A strict-correlation bound on the ground state of four electrons hopping on 12 sites of a square lattice

A finite lattice model has four spin-polarized electrons, at most one per site. The sites are A (0,0), B (0,1), C (1,1), D (2,1), E (0,2), F (1,2), G (2,2), H (1,3), J (2,3), K (3,3), L (0,4), M (1,4):

  A
  B C D
  E F G
    H J K
  L M

The screened pair energy 120 exp(−r/3)/r is rounded to w = 86, 53, 31, 25, 17, 15, 13, 10, 8, 7, 7 at squared distances r² = 1, 2, 4, 5, 8, 9, 10, 13, 16, 17, 18. A trap 4r² around F gives the rounded site energies v = A 20, B 8, C 4, D 8, E 4, F 0, G 4, H 4, J 8, K 20, L 20, M 16. With n_i counting the particles on site i, the Hamiltonian is Ĥ = T + Σ v_i n_i + W, where W is the total repulsion and T hops with amplitude −t = −8 along the bonds AB, BC, BE, CD, CF, DG, EF, FG, FH, GJ, HJ, HM, JK, LM. E₀ is its lowest eigenvalue.

Bounds are rounded outwards (lower ones down, upper ones up). Gaps come from the printed numbers.

The pair energies are
   B  C  D  E  F  G  H  J  K  L  M
A 86 53 25 31 25 17 13 10  7  8  7
B    86 31 86 53 25 25 17 10 15 13
C       86 53 86 53 31 25 17 13 15
D          25 53 86 25 31 25 10 13
E             86 31 53 25 13 31 25
F                86 86 53 25 25 31
G                   53 86 53 17 25
H                      86 31 53 86
J                         86 25 53
K                            13 25
L                               86

Upper bounds. Without hopping, the best configuration (list of occupied sites) is ADKL, with repulsion 25 + 7 + 8 + 25 + 10 + 13 = 88 and site energy 68, so E₀ ≤ 156. A trial vector from diagonalizing 495 states gives E₀ ≤ 133.77, with ⟨n⟩ = A 0.59, B 0.35, C 0.09, D 0.76, E 0.06, F 0.07, G 0.08, H 0.02, J 0.17, K 0.82, L 0.76, M 0.23. Gaps are relative to the 22.23 that hopping gains.

Lower bounds. For any potential u, Ĥ = (T + Σ (v_i + u_i) n_i) + (W − Σ u_i n_i). The first part describes free fermions, and is at least the sum of its lowest filled levels, which are rounded down here. The second is classical, and is at least its minimum over the 495 configurations.
1. Take u = 0. The filled levels sum to −18.32 − 7.05 − 2.77 + 2.41 = −25.73. The classical minimum is 88, at ADKL. So E₀ ≥ 62.27 (gap 322%).
2. Take u = −v, which leaves bare hopping. The filled levels sum to −22.19 − 14.60 − 10.46 − 7.33 = −54.58. The classical minimum is 88 + 68 = 156, at ADKL. So E₀ ≥ 101.42 (gap 146%).
3. Take the mean field of the trial occupations, Σ_{j≠i} w_ij ⟨n_j⟩, rounded and shifted: u = (15, 60, 113, 23, 67, 92, 116, 93, 94, 7, 0, 63). The filled levels sum to 18.91 + 26.13 + 29.49 + 33.03 = 107.56. The classical minimum is 202 − 359 = −157, at CEGM. So E₀ ≥ −49.44 (gap 824%).
4. Maximize over u, which is Kohn–Sham theory with the strictly correlated functional, and round: u = (0, 20, 41, 16, 26, 35, 36, 48, 32, 7, 6, 19). The filled levels sum to 11.29 + 16.34 + 20.55 + 22.58 = 70.76. The classical minimum is 134 − 79 = 55, at ACJL (tied with ADHK, ADJL, AEGM, AFKL, BDJL, BDKL, BDKM and CEKM). So E₀ ≥ 125.76 (gap 36%).

Before u is rounded, mixtures of the free ground states and of the classical minima share one density, A 0.62, B 0.37, C 0.12, D 0.51, E 0.19, F 0.20, G 0.17, H 0.06, J 0.24, K 0.59, L 0.65, M 0.29 (uncertified; rounding makes them total 4.01). The gap of 8.01 has two sources: the trial vector lies 3.39 above step 4's sum of levels and 4.62 above its classical minimum. Eight of the vector's likeliest configurations are
configuration | repulsion W | Σu | W − Σu above its minimum | probability
ADKL | 25 + 7 + 8 + 25 + 10 + 13 = 88 | 29 | 4 | 0.236
BDKL | 31 + 10 + 15 + 25 + 10 + 13 = 104 | 49 | 0 | 0.180
ADKM | 25 + 7 + 7 + 25 + 13 + 25 = 102 | 42 | 5 | 0.078
ADJL | 25 + 10 + 8 + 31 + 10 + 25 = 109 | 54 | 0 | 0.072
BDKM | 31 + 10 + 13 + 25 + 13 + 25 = 117 | 62 | 0 | 0.064
BDJL | 31 + 17 + 15 + 31 + 10 + 25 = 129 | 74 | 0 | 0.043
AFKL | 25 + 7 + 8 + 25 + 25 + 13 = 103 | 48 | 0 | 0.042
ACKL | 53 + 7 + 8 + 17 + 13 + 13 = 111 | 54 | 2 | 0.041

Changing the hopping, with u optimized anew and each gap relative to that hopping's gain:
t | E₀ ≥, with u = 0 | E₀ ≥, best u | E₀ ≤ | gap
2 | 94.4 | 153.549 | 153.957 | 20%
5 | 79.3 | 141.56 | 145.64 | 39%
8 | 62.2 | 125.76 | 133.77 | 36%
15 | 18.8 | 83.94 | 99.03 | 26%
50 | −216.5 | −142.05 | −116.93 | 9.2%
200 | −1238.4 | −1155.71 | −1125.96 | 2.3%